Rydberg blockade on a king's graph with vacancies (29 atoms), at detuning Δ = 0.5

29 atoms sit on a square grid of spacing 1 (dots are empty):
  .  1  2  .  3  4
  5  6  7  .  8  .
  9  . 10 11 12 13
  . 14 15 16 17 18
 19 20 21 22 23 24
 25  . 26 27 28 29
A radius of 1.6 blockades 73 pairs. No such pair may be doubly excited. In units of half the Rabi frequency, H = −Σ σˣᵢ − Δk on the allowed configurations, where k counts excited atoms and Δ = 0.5. Bound the lowest energy E₀.

Bounds, including those on Hψ/ψ, ⟨k⟩ and the cliques' levels, are rounded outwards (lower ones down, upper ones up). Widths come from the printed bounds.

Keeping the blockade only inside the cliques {1,2,6,7}, {3,4,8}, {5,9}, {10,11,15,16}, {12,13,17,18}, {14,19,20}, {21,22,26,27}, {23,24,28,29}, {25} enlarges the space, which can only lower the energy. Each clique is then a superatom whose drive grows as √size, with lowest level −(0.5 + √(0.25 + 4×4))/2 > −2.266, −(0.5 + √(0.25 + 4×3))/2 = −2, −(0.5 + √(0.25 + 4×2))/2 > −1.687 and −(0.5 + √(0.25 + 4×1))/2 > −1.281, so E₀ ≥ −5×2.266 − 2×2 − 1.687 − 1.281 = −18.298.

Off-diagonal elements are ≤ 0, so E₀ ≥ min Hψ/ψ for any ψ > 0 (Barta). The N(k) configurations with k excitations leave at most F(k) atoms free to be excited. Take ψ = 0.64ᵏ. Then Hψ/ψ (last column) is lowest for an excited set that leaves the most free:
k | N | such a set | its free atoms | F | −k/0.64 − 0.5k − 0.64F ≥
0 | 1 | {} | {1…29} | 29 | −18.56
1 | 29 | {3} | {1,2,5,6,7,9…29} | 26 | −18.71
2 | 333 | {2,5} | {3,4,8,10…29} | 23 | −18.85
3 | 1974 | {2,3,5} | {10…29} | 20 | −18.99
4 | 6589 | {2,3,5,25} | {10…18,21,22,23,24,26,27,28,29} | 17 | −19.13
5 | 12,681 | {2,3,5,13,25} | {10,11,14,15,16,21,22,23,24,26,27,28,29} | 13 | −18.64
6 | 13,849 | {2,3,5,14,25,26} | {11,12,13,16,17,18,23,24,28,29} | 10 | −18.78
7 | 7985 | {2,3,5,11,13,14,25} | {22,23,24,26,27,28,29} | 7 | −18.92
8 | 1959 | {2,3,5,11,13,14,25,26} | {23,24,28,29} | 4 | −19.06
9 | 62 | {2,3,5,11,13,14,22,24,25} | {} | 0 | −18.57
So this ψ gives E₀ ≥ −19.13. From above, ψ = 0.6ᵏ weights the rows by N×0.36ᵏ ≈ 1, 10.4, 43.2, 92.1, 111, 76.7, 30.1, 6.26, 0.553, 0.00630. The unrounded weights give ⟨k⟩ ≥ 3.849, so E₀ ≤ −(0.5 + 2/0.6)⟨k⟩ ≤ −14.75.

Now let ψ be any function of k. Barta gives E₀ ≥ −18.86 if every ratio r(k) = ψ(k+1)/ψ(k) has F(k)r(k) ≤ 18.86 − 0.5k − k/r(k−1). Rounding each down:
  r(0) = 18.86/29 → 0.6503
  r(1) = (18.86 − 0.5 − 1/0.6503)/26 → 0.647
  r(2) = (18.86 − 1 − 2/0.647)/23 → 0.6421
  r(3) = (18.86 − 1.5 − 3/0.6421)/20 → 0.6343
  r(4) = (18.86 − 2 − 4/0.6343)/17 → 0.6208
  r(5) = (18.86 − 2.5 − 5/0.6208)/13 → 0.6389
  r(6) = (18.86 − 3 − 6/0.6389)/10 → 0.6468
  r(7) = (18.86 − 3.5 − 7/0.6468)/7 → 0.6482
  r(8) = (18.86 − 4 − 8/0.6482)/4 → 0.6295
and finally 18.86 − 4.5 − 9/0.6295 ≈ 0.063 ≥ 0. This is a tridiagonal eigenproblem with squared off-diagonals (k+1)F(k) = 29, 52, 69, 80, 85, 78, 70, 56, 36. Rayleigh's upper bound replaces F(k) by its mean (k+1)N(k+1)/N(k), giving 29, 2²×333/29 ≈ 45.9, 3²×1974/333 ≈ 53.4, 4²×6589/1974 ≈ 53.4, 5²×12681/6589 ≈ 48.1, 6²×13849/12681 ≈ 39.3, 7²×7985/13849 ≈ 28.3, 8²×1959/7985 ≈ 15.7, 9²×62/1959 ≈ 2.56.

Barta's and Rayleigh's bounds, each optimized separately, with parameters counted after symmetry and widths relative to the 10.8057 that driving provably gains below −4.5:
  ψ(k), from the two tridiagonal eigenvalues (9 parameters): [−18.8590, −14.7910], 38%
  a factor per excited atom (28 parameters, 1 s): [−17.6810, −15.2222], 23%
  × a function of k (36 parameters, 1 s): [−17.1154, −15.2304], 17%
  × a factor per free atom (60 parameters, 8 s): [−15.7490, −15.2987], 4.2%
  eigenvector (all 45,462 configurations, 0.3 s): [−15.3058, −15.3057]

Eigenvectors also give E₀ ≥ −14.2832 at Δ = 0.25 and −16.4199 at 0.75. By concavity in Δ, the ground state's ⟨k⟩ lies between 4(15.3057 − 14.2832) = 4.09 and 4(16.4199 − 15.3057) = 4.4568.